Temple and Schur bounds for Mn₄ as a cubane

Sites 1, 2 are Mn⁴⁺ (s = 3/2); sites 3, 4 are Mn³⁺ (s = 2). H = Σ J Sᵢ·Sⱼ over 6 bonds (model values, cm⁻¹):
J = 44 on 1–2
J = 35 on 1–4
J = 30 on 1–3, 2–3, 2–4
J = 12 on 3–4
Bound E(S), the lowest energy of total spin S, and find the ground state's spin.

Bounds are rounded outwards (lower ones down, upper ones up), and the squared elements w and the terms of Schur's sum are rounded up. Errors and differences come from the printed numbers.

With S(…) summing spins, H is H₀ = 44 S₁·S₂ + 12 S₃·S₄ + 30 S(1,2)·S(3,4) plus V = 5 S₁·S₄. If S(1,2) and S(3,4) have spins a and b, H₀ has Kambe's levels ε = 7 a(a+1) − 9 b(b+1) + 15 S(S+1) − 237. Also 5 S₁·S₄ ≥ −5×(3/2)×(2 + 1) = −22.5.

By Weyl, a sector's nth level is at least its nth ε − 22.5; ρ is this bound for n = 2. Its first Kambe state has ⟨H⟩ = η ≥ E, where each bond of V adds J × projection factors × the dot product of the groups it joins. V's squared elements w to other states follow from 6j symbols, and only nonzero ones are listed. Temple gives E ≥ η − Σw/(ρ − η) if η < ρ. The Schur complement gives E ≥ L if L < ρ and Σ w/(ε − 22.5 − L) ≤ η − L.

S = 1, 10 multiplets: (a, b) = (3, 4) at ε = −303, (2, 3) at −273, (1, 2) at −247, (3, 3) at −231, …
  η = −303 + 5×(1/2)×(1/2)×(−15) = −321.75, and ρ = −295.5.
  To (2, 3) at −273: w = 5²×27/28 < 24.11
  To (3, 3) at −231: w = 5²×27/112 < 6.027
  Temple: E ≥ −321.75 − 30.137/26.25 ≥ −322.899.
  Schur: L = −322.723 works, as 24.11/27.223 + 6.027/69.223 ≤ 0.8857 + 0.0871 = 0.9728 ≤ 0.973.

S = 2, 13 multiplets: (a, b) = (2, 4) at ε = −285, (3, 4) at −243, (1, 3) at −241, (2, 3) at −213, …
  η = −285 + 5×(1/2)×(1/2)×(−10) = −297.5, and ρ = −265.5.
  To (3, 4) at −243: w = 5²×5/8 = 15.625
  To (1, 3) at −241: w = 5²×54/35 < 38.572
  To (2, 3) at −213: w = 5²×9/28 < 8.0358
  To (3, 3) at −171: w = 5²×3/280 < 0.26786
  Temple: E ≥ −297.5 − 62.50066/32 ≥ −299.454.
  Schur: L = −299.174 works, as 15.625/33.674 + 38.572/35.674 + 8.0358/63.674 + 0.26786/105.674 ≤ 0.46401 + 1.08124 + 0.12621 + 0.00254 = 1.674 ≤ 1.674.

Diagonalization certifies −322.43923 ≤ E(1) ≤ −322.43922. Errors from that upper end, relative to η − E ≈ −321.75 + 322.43922 = 0.68922, with Schur and Ritz keeping the lowest Kambe states exactly:
  Weyl: ≥ −325.5 (444%)
  Temple: ≥ −322.899 (67%)
  1 state: ≥ −322.723 (41%), ≤ −321.75 (100%)
  2 states: ≥ −322.452 (1.9%), ≤ −322.362 (11%)
  3 states: ≥ −322.4454 (0.90%), ≤ −322.378 (8.9%)
  5 states: ≥ −322.43975 (0.077%), ≤ −322.4363 (0.42%)
  9 states: ≥ −322.43923 (<0.01%), ≤ −322.43920 (<0.01%)
Second-order perturbation theory, −321.75 − 24.11/30 − 6.027/72 ≈ −322.637, is too low by 29% of η − E.

For other spins Weyl gives E(0) ≥ −283.5 from (3, 3), E(3) ≥ −245.5 from (1, 4), E(4) ≥ −139.5 from (0, 4), and no less for the rest. So S = 1 is lowest, by between −299.174 + 322.43922 = 23.26522 and −297.5 + 322.43923 = 24.93923 cm⁻¹.